Free energy of a lattice gas with plaquette interactions

Each site of the infinite square lattice is empty (0) or occupied (1). Every 2×2 block has Boltzmann weight 1 with no particle, just a diagonal pair, three particles or four particles; 2 with one particle or just an adjacent pair. Bound κ = lim Z^(1/N), where Z sums these weights on a rectangle of N sites with free boundaries. The free energy per site is −kT ln κ.

Bounds are rounded outwards (lower ones down, upper ones up), and the gaps between them come from the printed numbers.

Let λₙ and μₙ be the growth factors of Z per row on an open strip and on a cylinder, with rows of n sites. Building Z column by column instead uses a matrix S that is symmetric, because the weights are mirror symmetric. Rayleigh's principle for S, with half of a strip as trial vector, gives κ^(n−m) ≥ λₙ/λₘ for odd m < n, and tr Sⁿ gives κⁿ ≤ μₙ for even n (Calkin–Wilf).

Each growth factor is the top eigenvalue of a transfer matrix T. Rows equivalent under spatial symmetry form one class. Entry (i, j) sums the weights of all rows of class j that can follow one of class i.

Strip of 1, on 0, 1: T = [1 1; 1 1], so λ₁ = 2.
Strip of 2, on 00, 01, 11: T = [1 4 2; 2 3 1; 2 2 1] has the characteristic factor x³ − 5x² − 7x + 3, so λ₂ ≈ 6.0715.
Cylinder of 2, joined both ways round, on 00, 01, 11: T = [1 8 4; 4 5 1; 4 2 1] has the characteristic factor x² − 6x − 45, so μ₂ = 3 + 3√6 ≈ 10.348.
Strip of 3, on 000, 001, 010, 011, 101, 111: T = [1 4 4 8 4 4; 2 6 2 4 4 2; 4 4 4 4 1 1; 4 4 2 3 1 1; 4 8 1 2 4 1; 4 4 1 2 1 1] maps (36, 31, 28, 24, 33, 21) to (680, 584, 530, 450, 621, 398), so 450/24 ≤ λ₃ ≤ 398/21. Numerically, λ₃ ≈ 18.848.
Cylinder of 3, on 000, 001, 011, 111: T = [1 12 24 8; 4 12 10 2; 8 10 6 1; 8 6 3 1] maps (6, 4, 4, 3) to (174, 118, 115, 87), so 115/4 ≤ μ₃ ≤ 118/4. Numerically, μ₃ ≈ 29.089.
Strip of 4, on 0000, 0001, 0010, 0011, 0101, 0110, 0111, 1001, 1011, 1111: T = [1 4 8 8 16 8 16 4 16 8; 2 6 10 10 12 4 8 4 12 4; 4 10 8 6 10 4 6 4 6 2; 4 10 6 6 6 2 4 4 6 2; 8 12 10 6 9 2 3 4 5 1; 8 8 8 4 4 4 4 2 2 1; 8 8 6 4 3 2 3 2 2 1; 4 8 8 8 8 2 4 4 8 2; 8 12 6 6 5 1 2 4 5 1; 8 8 4 4 2 1 2 2 2 1] maps (48, 41, 36, 30, 38, 28, 25, 33, 32, 22) to (2792, 2374, 2080, 1750, 2203, 1636, 1445, 1940, 1854, 1282), so 2080/36 ≤ λ₄ ≤ 1940/33. Numerically, λ₄ ≈ 58.052.
Cylinder of 4, on 0000, 0001, 0011, 0101, 0111, 1111: T = [1 16 32 32 64 16; 4 28 24 20 24 4; 8 24 16 8 12 2; 16 40 16 17 10 1; 16 24 12 5 7 1; 16 16 8 2 4 1] maps (16, 11, 8, 12, 8, 6) to (1440, 1020, 724, 1114, 738, 558), so 1440/16 ≤ μ₄ ≤ 558/6. Numerically, μ₄ ≈ 91.885.

Each eigenvalue lies between a Rayleigh quotient and the largest ratio (Tv)ᵢ/vᵢ of a positive vector (Collatz–Wielandt), and what follows uses those enclosures unrounded, or the exact values. The table skips some odd n, takes the best m, and gives the least gap so far in ln κ over the estimated entropy, Δ ≈ 0.618 per site.
n | m | κ ≥ | κ ≤ | gap/Δ | time
2 | 1 | 3.0357 | 3.2170 | 9.4% | <0.01 s
3 | 1 | 3.0698 | – | 7.6% | <0.01 s
4 | 3 | 3.0800 | 3.0961 | 0.84% | <0.01 s
5 | 3 | 3.0855 | – | 0.55% | <0.01 s
6 | 5 | 3.0862 | 3.0886 | 0.13% | <0.01 s
8 | 7 | 3.08741 | 3.08782 | 0.021% | <0.01 s
10 | 9 | 3.087653 | 3.087725 | 0.0038% | <0.01 s
12 | 11 | 3.087700 | 3.087714 | 0.00073% | 0.03 s
14 | 13 | 3.0877093 | 3.0877119 | 0.00014% | 0.1 s
16 | 15 | 3.08771111 | 3.08771162 | 2.7×10⁻⁵% | 0.5 s

Parity matters here: λ₃/λ₂ = 3.104 exceeds κ and μ₃^(1/3) = 3.075 is below κ. The trial vector may also weight the states 0, 1 along each side of the strip: (5, 4) lifts √(λ₃/λ₁) from 3.0698 to 3.0835, and (5, 4) lifts √(λ₅/λ₃) from 3.085561 to 3.087648.

Altogether 1.12743007 ≤ ln κ ≤ 1.12743025. With all weights raised to the powers 1 ∓ 0.001, μ₁₆ gives κ ≤ 3.08613844 and κ ≤ 3.08928601. As ln κ is convex in that power, chords to κ ≥ 3.08771111 bound its slope, the mean log weight per site: 0.50946 ≤ ⟨ln w⟩ ≤ 0.50993. So the entropy has 0.61750 ≤ ln κ − ⟨ln w⟩ ≤ 0.61798.